Testing twelve moments of two boson modes

The a are boson annihilation operators. Does any state have these means?
  (a) ⟨a₁⟩ = −0.1, ⟨a₁a₂²⟩ = 0, ⟨a₁³a₂⟩ = 0.7, ⟨a₁†a₁⟩ = 0.7, ⟨a₂†a₁⟩ = −0.1, ⟨a₂†a₂⟩ = 2, ⟨a₁²a₂²⟩ = −0.7, ⟨a₂†a₁²⟩ = 0, ⟨a₁†²a₁²⟩ = 0.5, ⟨a₂†a₁a₂⟩ = 0.5, ⟨a₁†a₂†a₁²⟩ = 0.9, ⟨a₁†a₂†a₁a₂⟩ = 0.2
  (b) ⟨a₁⟩ = 0.5, ⟨a₁a₂²⟩ = −0.1, ⟨a₁³a₂⟩ = −0.3, ⟨a₁†a₁⟩ = 0.05, ⟨a₂†a₁⟩ = −0.15, ⟨a₂†a₂⟩ = 0.65, ⟨a₁²a₂²⟩ = −0.1, ⟨a₂†a₁²⟩ = 0.5, ⟨a₁†²a₁²⟩ = 0.6, ⟨a₂†a₁a₂⟩ = 0.8, ⟨a₁†a₂†a₁²⟩ = −0.7, ⟨a₁†a₂†a₁a₂⟩ = 0.1
  (c) ⟨a₁⟩ = 0.4, ⟨a₁a₂²⟩ = 0.6, ⟨a₁³a₂⟩ = −0.5, ⟨a₁†a₁⟩ = 0, ⟨a₂†a₁⟩ = 0.42, ⟨a₂†a₂⟩ = 1.2, ⟨a₁²a₂²⟩ = 0.7, ⟨a₂†a₁²⟩ = 0.04, ⟨a₁†²a₁²⟩ = 0.42, ⟨a₂†a₁a₂⟩ = 0.1, ⟨a₁†a₂†a₁²⟩ = 0.3, ⟨a₁†a₂†a₁a₂⟩ = 0.5
  (d) ⟨a₁⟩ = 0.25, ⟨a₁a₂²⟩ = 0.5, ⟨a₁³a₂⟩ = −0.4, ⟨a₁†a₁⟩ = 0.15, ⟨a₂†a₁⟩ = 0.7, ⟨a₂†a₂⟩ = 0.8, ⟨a₁²a₂²⟩ = 0.1, ⟨a₂†a₁²⟩ = −0.6, ⟨a₁†²a₁²⟩ = 0.2, ⟨a₂†a₁a₂⟩ = −0.6, ⟨a₁†a₂†a₁²⟩ = −0.1, ⟨a₁†a₂†a₁a₂⟩ = 0.2

(a) For A = x₁·a₂† + x₂·a₁†² + x₃·a₁†a₂† + x₄·a₁a₂ with real x, every state has ⟨A†A⟩ = xᵀMx ≥ 0. Here Mᵢⱼ is the real part of ⟨Oᵢ†Oⱼ⟩, for the operators O in A. The given means are real, so the adjoint of each operator has the same mean:
  M₁₁ = 1 + ⟨a₂†a₂⟩; M₁₂ = ⟨a₂†a₁²⟩; M₁₃ = ⟨a₁⟩ + ⟨a₂†a₁a₂⟩; M₁₄ = ⟨a₁a₂²⟩
  M₂₂ = 2 + 4⟨a₁†a₁⟩ + ⟨a₁†²a₁²⟩; M₂₃ = 2⟨a₂†a₁⟩ + ⟨a₁†a₂†a₁²⟩; M₂₄ = ⟨a₁³a₂⟩
  M₃₃ = 1 + ⟨a₁†a₁⟩ + ⟨a₂†a₂⟩ + ⟨a₁†a₂†a₁a₂⟩; M₃₄ = ⟨a₁²a₂²⟩
  M₄₄ = ⟨a₁†a₂†a₁a₂⟩
With the given numbers, M = [[3, 0, 0.4, 0], [0, 5.3, 0.7, 0.7], [0.4, 0.7, 3.9, −0.7], [0, 0.7, −0.7, 0.2]]. No principal 2 × 2 minor is negative. Completing squares,
  10xᵀMx = (2/15)(15x₁ + 2x₃)² + (1/2)(7x₂ − 7x₃ + 2x₄)² + (3/38)(19x₂ + 21x₃)² − (5942/285)x₃².

The squared forms are independent, so a negative coefficient makes xᵀMx negative for some x, and no state has these means. For example, A = −4a₁a₂ − a₁†a₂† + a₁†² demands 3 − 4⟨a₂†a₁⟩ + 5⟨a₁†a₁⟩ + ⟨a₂†a₂⟩ + 8⟨a₁²a₂²⟩ − 8⟨a₁³a₂⟩ + 17⟨a₁†a₂†a₁a₂⟩ − 2⟨a₁†a₂†a₁²⟩ + ⟨a₁†²a₁²⟩ ≥ 0, but 3 − 4·(−0.1) + 5·0.7 + 2 + 8·(−0.7) − 8·0.7 + 17·0.2 − 2·0.9 + 0.5 = −0.2.

(b) With the given numbers, M = [[1.65, 0.5, 1.3, −0.1], [0.5, 2.8, −1, −0.3], [1.3, −1, 1.8, −0.1], [−0.1, −0.3, −0.1, 0.1]]. Completing squares,
  20xᵀMx = 2(−x₁ − 3x₂ − x₃ + x₄)² + (2/17)(12x₁ − 13x₂ + 17x₃)² + (4/1309)(95x₁ + 77x₂)² − (1041/77)x₁².

No state has these means: A = a₂† − 2a₁a₂ − a₁†a₂† − a₁†² demands 4 − 2⟨a₁⟩ + 4⟨a₂†a₁⟩ + 5⟨a₁†a₁⟩ + 2⟨a₂†a₂⟩ − 4⟨a₁a₂²⟩ − 2⟨a₂†a₁a₂⟩ − 2⟨a₂†a₁²⟩ + 4⟨a₁²a₂²⟩ + 4⟨a₁³a₂⟩ + 5⟨a₁†a₂†a₁a₂⟩ + 2⟨a₁†a₂†a₁²⟩ + ⟨a₁†²a₁²⟩ ≥ 0, but 4 − 2·0.5 + 4·(−0.15) + 5·0.05 + 2·0.65 − 4·(−0.1) − 2·0.8 − 2·0.5 + 4·(−0.1) + 4·(−0.3) + 5·0.1 + 2·(−0.7) + 0.6 = −0.15.

(c) With the given numbers, M = [[2.2, 0.04, 0.5, 0.6], [0.04, 2.42, 1.14, −0.5], [0.5, 1.14, 2.7, 0.7], [0.6, −0.5, 0.7, 0.5]]. Completing squares,
  50xᵀMx = (6x₁ − 5x₂ + 7x₃ + 5x₄)² + (1/6)(8x₁ + 24x₂ + 23x₃)² + (1/570)(190x₁ − 143x₃)² − (3614/95)x₃².

No state has these means: A = a₂† − 3a₁a₂ + a₁†a₂† − a₁†² demands 4 + 2⟨a₁⟩ − 4⟨a₂†a₁⟩ + 5⟨a₁†a₁⟩ + 2⟨a₂†a₂⟩ − 6⟨a₁a₂²⟩ + 2⟨a₂†a₁a₂⟩ − 2⟨a₂†a₁²⟩ − 6⟨a₁²a₂²⟩ + 6⟨a₁³a₂⟩ + 10⟨a₁†a₂†a₁a₂⟩ − 2⟨a₁†a₂†a₁²⟩ + ⟨a₁†²a₁²⟩ ≥ 0, but 4 + 2·0.4 − 4·0.42 + 2·1.2 − 6·0.6 + 2·0.1 − 2·0.04 − 6·0.7 + 6·(−0.5) + 10·0.5 − 2·0.3 + 0.42 = −0.34.

(d) With the given numbers, M = [[1.8, −0.6, −0.35, 0.5], [−0.6, 2.8, 1.3, −0.4], [−0.35, 1.3, 2.15, 0.1], [0.5, −0.4, 0.1, 0.2]]. Completing squares,
  20xᵀMx = (5x₁ − 4x₂ + x₃ + 2x₄)² + (6/7)(−2x₁ + 5x₂ + 7x₃)² + (1/371)(53x₁ + 116x₂)² − (938/53)x₂².

No state has these means: A = a₂† − 4a₁a₂ + a₁†a₂† − a₁†² demands 4 + 2⟨a₁⟩ − 4⟨a₂†a₁⟩ + 5⟨a₁†a₁⟩ + 2⟨a₂†a₂⟩ − 8⟨a₁a₂²⟩ + 2⟨a₂†a₁a₂⟩ − 2⟨a₂†a₁²⟩ − 8⟨a₁²a₂²⟩ + 8⟨a₁³a₂⟩ + 17⟨a₁†a₂†a₁a₂⟩ − 2⟨a₁†a₂†a₁²⟩ + ⟨a₁†²a₁²⟩ ≥ 0, but 4 + 2·0.25 − 4·0.7 + 5·0.15 + 2·0.8 − 8·0.5 + 2·(−0.6) − 2·(−0.6) − 8·0.1 + 8·(−0.4) + 17·0.2 − 2·(−0.1) + 0.2 = −0.15.